Seven quantum particles joined as a network of 10 bonds: bounds from springs

Seven distinguishable particles of mass 1 move in the three-dimensional continuum at zero total momentum. They are bonded along 14, 15, 23, 24, 25, 26, 27, 36, 37, 67, and H = Σpᵢ²/2mᵢ + Σ_bonds v(r), with ħ = 1. Bound the ground-state energy E for v = ln r and v = r⁶.

Bounds are rounded outwards (lower ones down, upper ones up), and the constants in their formulas in the safe direction; error margins can move even an exact value by one in its last digit. Percentages come from the printed numbers.

If the kinetic energy is at least Σap², with each p conjugate to its bond, then E is at least the sum of the lowest levels e(a) of ap² + v. The naive split divides each particle's 1/2m equally among its bonds. Any springs kr²/2 on the bonds give a split that wastes nothing: if their ground state has ⟨r²⟩ = (3/2)D on a bond, then a = kD²/2 and p = Σₗ⟨rₗ·r⟩pₗ/⟨r²⟩ (optimized Hall–Post). In the tables D, a and e are rounded down in turn, and sums count each bond of a row. For k = 1 the normal modes' z = ω² solve (z − 2)(z − 4)²(z³ − 10z² + 26z − 14) = 0, and are 0.727, 2, 3.14, 4, 4, 6.13, so Σω = ΣD ≈ 10.5.
bonds | naive a | D | a
14, 15 | 1/4 + 1/4 = 1/2 | 1.20369 | 0.72443
23, 26, 27 | 1/10 + 1/6 = 4/15 | 0.95406 | 0.45511
24, 25 | 1/10 + 1/4 = 7/20 | 1.12288 | 0.63042
36, 37, 67 | 1/6 + 1/6 = 1/3 | 0.99999 | 0.49999

For v = ln r, scaling gives e(a) ≥ 1.04433 + (ln a)/2. The best springs obey k ∝ 1/D, solved by iteration (0.06 s) and rounded.
bond | naive e | e at k = 1 | tuned k | D | a | e
14 (×2) | 0.6977 | 0.8831 | 0.66 | 1.46727 | 0.71045 | 0.8734
23 (×3) | 0.3834 | 0.6507 | 1 | 0.96817 | 0.46867 | 0.6654
24 (×2) | 0.5194 | 0.8136 | 0.74 | 1.30408 | 0.62923 | 0.8127
36 (×3) | 0.4950 | 0.6977 | 0.95 | 1.01929 | 0.49350 | 0.6912
Summing over bonds gives E ≥ 5.0694 (naive), 7.4386 (k = 1) and 7.4420 (tuned k). Parabolas α + 0.475 kr²/2 that touch v lie above it, so envelope theory gives Σα + (3/2)Σω ≤ −0.4842 + 14.5146 × √0.475, and E ≤ 9.5193. A Gaussian with variances sD has ⟨H⟩ ≤ 3.6287/s + 5 ln s + 4.2773, so E ≤ 7.6745 at s = 0.726. Write it as exp(−ρ²/4s). Any function of this hyperradius ρ sees at most −0.80638∇² + 10 ln ρ − 9.8916 in 18 dimensions, the operator that reproduces those terms, so E ≤ 7.6285.
Thus 7.4420 ≤ E ≤ 7.6285. Relative to ⟨T⟩ = 5, the three splits fall short by 51%, 3.8% and 3.7%, and the envelope misses by 38%. Tuning the springs closes 2% of the gap left at k = 1.

For v = r⁶, scaling gives e(a) ≥ 4.33859 a^(3/4). The best springs obey k ∝ D², solved by iteration (0.06 s) and rounded.
bond | naive e | e at k = 1 | tuned k | D | a | e
14 (×2) | 2.579 | 3.4067 | 1 | 1.21089 | 0.73312 | 3.4373
23 (×3) | 1.609 | 2.4040 | 0.78 | 1.06596 | 0.44314 | 2.3564
24 (×2) | 1.974 | 3.0695 | 0.93 | 1.16406 | 0.63009 | 3.0683
36 (×3) | 1.903 | 2.5797 | 0.83 | 1.10600 | 0.50764 | 2.6092
Summing over bonds gives E ≥ 19.642 (naive), 27.9035 (k = 1) and 27.9080 (tuned k). Parabolas α + 4.45 kr²/2 that touch v lie below it, so envelope theory gives Σα + (3/2)Σω ≥ −10.385 + 14.752 × √4.45, and E ≥ 20.734. A Gaussian with variances sD has ⟨H⟩ ≤ 3.6883/s + 1511.9 s³, so E ≤ 29.122 at s = 0.169. Functions of its hyperradius see at most −0.81963∇² + 0.19090 ρ⁶ in 18 dimensions, so E ≤ 28.770.
Thus 27.9080 ≤ E ≤ 28.770. Relative to the best upper bound, the three splits fall short by 32%, 3.0% and 3.0%, and the envelope misses by 28%. Tuning the springs closes under 1% of the gap left at k = 1.